Boundary terms in a cluster bound for the spinless model with two repulsions on the dimerized chain at n = 1/2

Spinless fermions move on an infinite one-dimensional lattice with sites A and B in each cell. Each cell's bonds, with the far end's cell offset in brackets, are of three types:
  α (strong): A–B, with t = 1, V = 4
  β (weak): B–A(1), with t = 0.8, V = 3.2
  γ (farther pairs): A–A(1), B–B(1), with t = 0, V = 3
Each site has four bonds.

  H = Σ_bonds [−t T_ij + V q_i q_j],

with T_ij = c†_i c_j + h.c. and q_i = n_i − ½. There are n = 1/2 fermions per site, or 1 per cell, and e is the ground-state energy per site.

Take the cluster A0 B0 A1 B1 A2 B2 A3 B3 A4, with sites numbered 1 to 9 in that order. Sites are named by position, so B1 is site B of cell 1. Which equalities between the means of equivalent operators raise its lower bound on e most, starting from equal weights?

Bounds are rounded outwards (lower ones down, upper ones up). Gaps and percentages come from the printed numbers.

Averaging a ground state over the lattice's symmetries keeps its energy and gives equivalent terms equal means. All sites are equivalent. So if a cluster operator h has the same total coefficient, for each type of term, as one cell of H, then 2e = ⟨h⟩, which is at least the lowest level λ of h over all sectors of particle number. Particle–hole symmetry makes a chemical potential unnecessary. A cluster's means refer to the lowest state of h, or to a mixture if there are several. The cluster has the bonds α 12 34 56 78, β 23 45 67 89, γ 13 24 35 46 57 68 79. Equal weights give
  h = −0.25(T_12 + T_34 + T_56 + T_78) − 0.2(T_23 + T_45 + T_67 + T_89) + (q_1 q_2 + q_3 q_4 + q_5 q_6 + q_7 q_8) + 0.8(q_2 q_3 + q_4 q_5 + q_6 q_7 + q_8 q_9) + (6/7)(q_1 q_3 + q_2 q_4 + q_3 q_5 + q_4 q_6 + q_5 q_7 + q_6 q_8 + q_7 q_9),
and e ≥ −1.12536. The largest sector has 126 states. Some of the means that should agree are (uncertified)
  T_12 0.898, T_34 0.816, T_56 0.799, T_78 0.744;
  q_1 q_2 −0.243, q_3 q_4 −0.233, q_5 q_6 −0.217, q_7 q_8 −0.160;
  T_23 0.128, T_45 0.146, T_67 0.242, T_89 0.527;
  q_2 q_3 0.093, q_4 q_5 0.085, q_6 q_7 0.041, q_8 q_9 −0.081;
  q_1 q_3 −0.100, q_2 q_4 −0.102, q_3 q_5 −0.096, q_4 q_6 −0.101, q_5 q_7 −0.069, q_6 q_8 −0.090, q_7 q_9 −0.007.

Upper bounds come from trial states. Uncorrelated sites, filled at random, have energy 0. A Hartree–Fock state in a doubled cell (densities that differ by up to 0.59 on equivalent sites) gives e ≤ −1.04937. A matrix-product state of bond dimension 16 gives e ≤ −1.08896. A gap is the distance from a lower bound to −1.08896, relative to the energy 1.08896 gained over the uncorrelated sites.

If operators F and G are equivalent in the lattice, a multiple of F − G may be added to h, and the best one forces ⟨F⟩ = ⟨G⟩. For the five types of operator whose means disagree most, among simple ones on up to three orbitals, imposing just the most violated relation gives
  T_89 − T_23, with mean 0.399: e ≥ −1.11194;
  q_2 q_3 − q_8 q_9, with mean 0.174: e ≥ −1.10954;
  T_12 − T_78, with mean 0.154: e ≥ −1.12083;
  q_5 T_46 − q_8 T_79, with mean 0.129: e ≥ −1.11904;
  q_7 q_9 − q_2 q_4, with mean 0.095: e ≥ −1.11876.
Each step below makes such trials and keeps the best, reoptimizing all coefficients. An arrow is a translation, and ~ another symmetry.
step | F | G | their sites | ⟨F⟩, ⟨G⟩ before | both after | lower bound | its rise as a share of the starting gap
1 | q_2 q_3 | q_8 q_9 | B0 A1 → B3 A4 | 0.093, −0.081 | 0.051 | −1.10954 | 43%
2 | T_12 | T_56 | A0 B0 → A2 B2 | 0.944, 0.792 | 0.874 | −1.10106 | 23%
3 | q_5 T_46 | q_8 T_79 | A2 B1 B2 ~ B3 A3 A4 | −0.084, −0.183 | −0.113 | −1.09793 | 8.6%
4 | q_1 T_24 | q_8 T_57 | A0 B0 B1 ~ B3 A2 A3 | 0.143, 0.075 | 0.097 | −1.09622 | 4.7%
5 | q_6 q_8 | q_7 q_9 | B2 B3 ~ A3 A4 | −0.082, −0.096 | −0.088 | −1.09583 | 1.1%
6 | q_5 q_6 | q_1 q_2 | A2 B2 → A0 B0 | −0.228, −0.240 | −0.233 | −1.09349 | 6.4%
7 | T_12 | T_34 | A0 B0 → A1 B1 | 0.863, 0.841 | 0.856 | −1.09297 | 1.4%
8 | T_23 | T_45 | B0 A1 → B1 A2 | 0.160, 0.142 | 0.151 | −1.09282 | 0.4%
9 | q_2 T_17 | q_7 T_28 | B0 A0 A3 ~ A3 B0 B3 | −0.018, −0.031 | −0.015 | −1.09268 | 0.4%
10 | q_1 q_4 | q_3 q_6 | A0 B1 → A1 B2 | 0.086, 0.077 | 0.082 | −1.09248 | 0.5%
11 | T_89 | T_67 | B3 A4 → B2 A3 | 0.151, 0.140 | 0.145 | −1.09240 | 0.2%
12 | T_14 | T_58 | A0 B1 → A2 B3 | −0.127, −0.137 | −0.134 | −1.09232 | 0.2%

At step 6 the largest mismatch, 0.015 between q_6 T_24 and q_1 T_35, would have gained 0.00012, against 0.00234 for the one kept. Steps 3, 4, 9, 10 and 12 bring in operators that h did not contain. Rounded to three decimals, the final certificate adds to h
  0.26(q_2 q_3 − q_8 q_9) + 0.131(T_12 − T_56) + 0.097(q_5 T_46 − q_8 T_79) + 0.15(q_1 T_24 − q_8 T_57) − 0.064(q_6 q_8 − q_7 q_9) + 0.848(q_5 q_6 − q_1 q_2) + 0.088(T_12 − T_34) + 0.078(T_23 − T_45) + 0.04(q_2 T_17 − q_7 T_28) + 0.112(q_1 q_4 − q_3 q_6) + 0.043(T_89 − T_67) + 0.032(T_14 − T_58).
With 0, 1, 2, … fermions the lowest levels are about 3.30, 0.68, −1.14, −2.185, −2.185, −2.185, −2.185, −1.14, 0.68, 3.30. The proved minimum gives e ≥ −2.18496/2 = −1.09248. A separate certificate, not shown, has less rounded coefficients, and its own minimum over all particle numbers gives −1.09232.

Optimizing the weights of H's terms imposes 18 relations and gives −1.09232. Whole families add to that:
family | more relations | lower bound | share of that gap closed
+ q_k T_ij | 72 | −1.09130 | 30%
+ T_ij | 6 | −1.09202 | 8.9%
+ q_i q_j | 12 | −1.09203 | 8.6%
+ the families on up to two orbitals together | 18 | −1.09172 | 18%
+ the families on up to three orbitals together | 90 | −1.09124 | 32%
The single families' largest mismatches at the optimized weights are q_2 T_17 −0.016 against q_7 T_28 −0.027; T_38 0.059 against T_16 0.040; q_2 q_7 0.051 against q_4 q_9 0.045.
The last row took 13 s from a warm start, and the twelve chosen relations reach 97% of its gain over their starting point.

Result: −1.09124 ≤ e ≤ −1.08896, a gap of 0.21%. The lower bound comes from adding the families on up to three orbitals together, by a separate certificate that is not shown. The best mean-field energy found, −1.04937, is too high by 0.03959 to 0.04187.